Three-index conditions on a few orbitals: singlet ZnS, (6e, 7o)

The bond length is set to 2.05 Å. H is the Coulomb Hamiltonian of 6 electrons in the 7 natural orbitals of a ¹A₁ CASSCF/cc-pVDZ solution, with 20 inner orbitals (11 a₁, 1 a₂, 4 b₁, 4 b₂) kept full. This finite model is defined by its integrals in double precision, and its lower bounds say nothing about the continuum.

Orbitals (C2v labels; main atomic weights; outer means beyond the valence shells):
1 (b₁), 2 (b₂): S 3pπ
3 (a₁): σ; S 3p 51%, Zn 4s 29%
4 (a₁): σ*; Zn 4s 46%, S 3p 38%, non-valence 12%
5 (b₁), 6 (b₂): Zn 4pπ
7 (a₁): outer S dδ

The determinant Φ with occupations |2220000⟩ lies at −2175.3311 hartree. E is H's lowest singlet eigenvalue, in millihartree (mEh) from there, and −E will be called the correlation energy. On which orbitals must T1 and T2′ be imposed to mend the DQG lower bound?

Energy bounds are rounded outwards (lower ones down, upper ones up). The gaps and percentages that follow come from the printed numbers.

⟨H⟩ is linear in the one- and two-electron density matrices (the moments), so its minimum under conditions that every state obeys is a lower bound, here certified in interval arithmetic. The minimizing moments are called the optimum. With annihilators a, occupations n = a†a and their total N, ⟨B†B⟩ ≥ 0 for any linear combination B of monomials aa (D), a†a† (Q) or a†a (G). For aaa (T1) or a†aa (T2), the three-electron terms cancel in ⟨B†B + BB†⟩ ≥ 0. T2′ is ⟨B†B + CC†⟩ ≥ 0, where C is of type a†aa and B adds single annihilators to it. The moments are spin-invariant, and obey the sum rules ⟨X(N − 6)⟩ = ⟨XS_z⟩ = 0 for X = 1 or a†a.

Full CI (142 ¹A₁ functions) gives a state Ψ with the leading weights |2220000⟩ 0.933, |2202000⟩ 0.017, |2111010⟩ 0.011, |1211100⟩ 0.011, |1120110⟩ 0.0056, |0220200⟩ 0.0041 and occupations 1.966, 1.966, 1.929, 0.061, 0.034, 0.034, 0.010. Ψ proves E ≤ −77.753 and is numerically exact, so a lower bound's gap to that is its own slack. DQG gives E ≥ −92.38 in 0.08 s, a gap of 14.627 mEh, or 19% of the correlation energy.

Restricted to k orbitals, T1 and T2′ are matrices with one row for each operator, or k(2k² − k + 1) spin-adapted rows. The DQG optimum, with (uncertified) occupations 1.954, 1.954, 1.922, 0.073, 0.040, 0.040, 0.018, violates them by over 10⁻⁵ on 5 of the 21 pairs, 29 of the 35 triples and 35 of the 35 quadruples of orbitals. An eigenvalue is the least value of a condition's mean square over B with coefficients of norm 1. Each line below adds the conditions on one of the most violated sets to DQG, or on all sets of a size at once, as separate matrices.
orbitals | rows | lowest eigenvalue | E ≥ | DQG gap closed
{1,6} | 14 | −0.0056 | −92.27 | 0.8%
{2,5} | 14 | −0.0056 | −92.27 | 0.8%
{1,4,6} | 48 | −0.0079 | −92.16 | 1.5%
{2,4,5} | 48 | −0.0079 | −92.16 | 1.5%
{1,5,6} | 48 | −0.0063 | −92.08 | 2.1%
{1,4,5,6} | 116 | −0.0082 | −92.01 | 2.5%
{2,4,5,6} | 116 | −0.0082 | −92.01 | 2.5%
{1,4,6,7} | 116 | −0.0082 | −91.44 | 6.4%
{2,4,5,7} | 116 | −0.0082 | −91.44 | 6.4%
all pairs | 294 | – | −91.95 | 2.9%
all triples | 1680 | – | −90.30 | 14%
all quadruples | 4060 | – | −86.39 | 41%

Now grow the best of those quadruples, 2 [S 3pπ], 4 [σ*], 5 [Zn 4pπ] and 7 [outer S dδ], by adding each time the orbital that exposes the lowest eigenvalue. The DQG optimum violates T2′ on the set. Take B₁ = a†₅↓a₇↑a₂↓ and B₂ = a†₅↑a₇↑a₂↑ (braces are anticommutators).
rounded mean of | Ψ | DQG
{B₁†, B₁} = n₂↓(1−n₅↓)n₇↑ + (1−n₂↓)n₅↓(1−n₇↑) = n₅↓ − n₂↓n₅↓ + n₂↓n₇↑ − n₅↓n₇↑ | 0.0043 | 0.0011
{B₂†, B₂} = n₂↑(1−n₅↑)n₇↑ + (1−n₂↑)n₅↑(1−n₇↑) | 0.0039 | 0.0003
{B₁†, B₂} = −[n₇↑ + (1−n₇↑)]a†₂↓a†₅↑a₅↓a₂↑ = −a†₂↓a†₅↑a₅↓a₂↑ | −0.0007 | −0.0044
In the last column the cross term's size exceeds the Cauchy–Schwarz limit √(0.0011×0.0003) = 0.0006. For B = B₁ + B₂, ⟨B†B + BB†⟩ = 0.0011 + 0.0003 − 2×0.0044 = −0.0074, against 0.0068 in Ψ. With 116 rows on {2,4,5,7} (0.1 s), E ≥ −91.44: 6.4% of the DQG gap is closed.

Adding orbital 1, 3 or 6 would expose an eigenvalue of −0.0042, −0.0057 or −0.0024, so 3 [σ] is next. The previous optimum violates T1 on the enlarged set. For B = a₅↑a₄↑a₃↑, {B†, B} = n₃↑n₄↑n₅↑ + (1−n₃↑)(1−n₄↑)(1−n₅↑) = 1 − n₃↑ − n₄↑ − n₅↑ + n₃↑n₄↑ + n₃↑n₅↑ + n₄↑n₅↑ has the mean 0.004 in Ψ, but −0.003 in that optimum.
The previous optimum violates T2′ on the enlarged set. For B = a†₂↓a₄↑a₃↑, {B†, B} = (1−n₂↓)n₃↑n₄↑ + n₂↓(1−n₃↑)(1−n₄↑) = n₂↓ − n₂↓n₃↑ − n₂↓n₄↑ + n₃↑n₄↑ has the mean 0.0069 in Ψ, but −0.0013 in that optimum. With 230 rows on {2,3,4,5,7} (0.2 s), E ≥ −90.01: 16% of the DQG gap is closed.

Adding orbital 1 or 6 would expose an eigenvalue of −0.0090 or −0.0085, so 1 [S 3pπ] is next. The previous optimum violates T1 on the enlarged set. For B = a₇↑a₂↑a₁↑, {B†, B} = n₁↑n₂↑n₇↑ + (1−n₁↑)(1−n₂↑)(1−n₇↑) = 1 − n₁↑ − n₂↑ − n₇↑ + n₁↑n₂↑ + n₁↑n₇↑ + n₂↑n₇↑ has the mean 0.002 in Ψ, but −0.003 in that optimum.
The previous optimum violates T2′ on the enlarged set. Take B₁ = a†₃↓a₅↑a₃↑ and B₂ = a†₁↓a₄↑a₃↑.
rounded mean of | Ψ | optimum
{B₁†, B₁} = n₃↑(1−n₃↓)n₅↑ + (1−n₃↑)n₃↓(1−n₅↑) = n₃↓ − n₃↑n₃↓ + n₃↑n₅↑ − n₃↓n₅↑ | 0.0137 | 0.0086
{B₂†, B₂} = (1−n₁↓)n₃↑n₄↑ + n₁↓(1−n₃↑)(1−n₄↑) | 0.0069 | 0.0019
{B₁†, B₂} = −[n₃↑ + (1−n₃↑)]a†₁↓a†₅↑a₄↑a₃↓ = −a†₁↓a†₅↑a₄↑a₃↓ | 0.0043 | 0.0059
In the last column the cross term's size exceeds the Cauchy–Schwarz limit √(0.0086×0.0019) = 0.0040. For B = B₁ − 2B₂, ⟨B†B + BB†⟩ = 0.0086 + 4×0.0019 − 4×0.0059 = −0.0074, against 0.0241 in Ψ. With 402 rows on {1,2,3,4,5,7} (0.3 s), E ≥ −84.71: 52% of the DQG gap is closed.

Orbital 6 [Zn 4pπ] comes last. The previous optimum violates T1 on the enlarged set. Take B₁ = a₃↓a₃↑a₂↑ and B₂ = a₆↓a₆↑a₂↑.
rounded mean of | Ψ | optimum
{B₁†, B₁} = n₂↑n₃↑n₃↓ + (1−n₂↑)(1−n₃↑)(1−n₃↓) = 1 − n₂↑ − n₃↑ − n₃↓ + n₂↑n₃↑ + n₂↑n₃↓ + n₃↑n₃↓ | 0.9426 | 0.9465
{B₂†, B₂} = n₂↑n₆↑n₆↓ + (1−n₂↑)(1−n₆↑)(1−n₆↓) | 0.0045 | 0.0018
{B₁†, B₂} = [n₂↑ + (1−n₂↑)]a†₃↑a†₃↓a₆↓a₆↑ = a†₃↑a†₃↓a₆↓a₆↑ | −0.0460 | −0.0623
In the last column the cross term's size exceeds the Cauchy–Schwarz limit √(0.9465×0.0018) = 0.0413. For B = B₁ + 11B₂, ⟨B†B + BB†⟩ = 0.9465 + 121×0.0018 − 22×0.0623 = −0.2063, against 0.4751 in Ψ.
The previous optimum violates T2′ on the enlarged set. Take B₁ = a†₆↓a₄↑a₂↑ and B₂ = a†₄↓a₆↑a₂↑.
rounded mean of | Ψ | optimum
{B₁†, B₁} = n₂↑n₄↑(1−n₆↓) + (1−n₂↑)(1−n₄↑)n₆↓ = n₆↓ + n₂↑n₄↑ − n₂↑n₆↓ − n₄↑n₆↓ | 0.0283 | 0.0342
{B₂†, B₂} = n₂↑(1−n₄↓)n₆↑ + (1−n₂↑)n₄↓(1−n₆↑) | 0.0039 | 0.0019
{B₁†, B₂} = −[n₂↑ + (1−n₂↑)]a†₄↑a†₄↓a₆↓a₆↑ = −a†₄↑a†₄↓a₆↓a₆↑ | −0.0080 | −0.0104
In the last column the cross term's size exceeds the Cauchy–Schwarz limit √(0.0342×0.0019) = 0.0081. For B = B₁ + 3B₂, ⟨B†B + BB†⟩ = 0.0342 + 9×0.0019 − 6×0.0104 = −0.0111, against 0.0154 in Ψ. With 644 rows on {1,2,3,4,5,6,7} (0.7 s), E ≥ −78.136: 97% of the DQG gap is closed, and 0.383 mEh (0.49% of the correlation energy) is left.

Leaving one orbital out loses part of the full gain, from DQG to T1 and T2′ on all orbitals:
orbital | occupation in Ψ | E ≥ | share of the full gain lost
1 [S 3pπ] | 1.966 | −84.48 | 45%
2 [S 3pπ] | 1.966 | −84.48 | 45%
3 [σ] | 1.929 | −86.51 | 59%
4 [σ*] | 0.061 | −82.87 | 33%
5 [Zn 4pπ] | 0.034 | −84.71 | 46%
6 [Zn 4pπ] | 0.034 | −84.71 | 46%
7 [outer S dδ] | 0.010 | −86.70 | 60%

So 6 of the 7 orbitals, with 62% of the rows, bring 54% of what all 7 gain.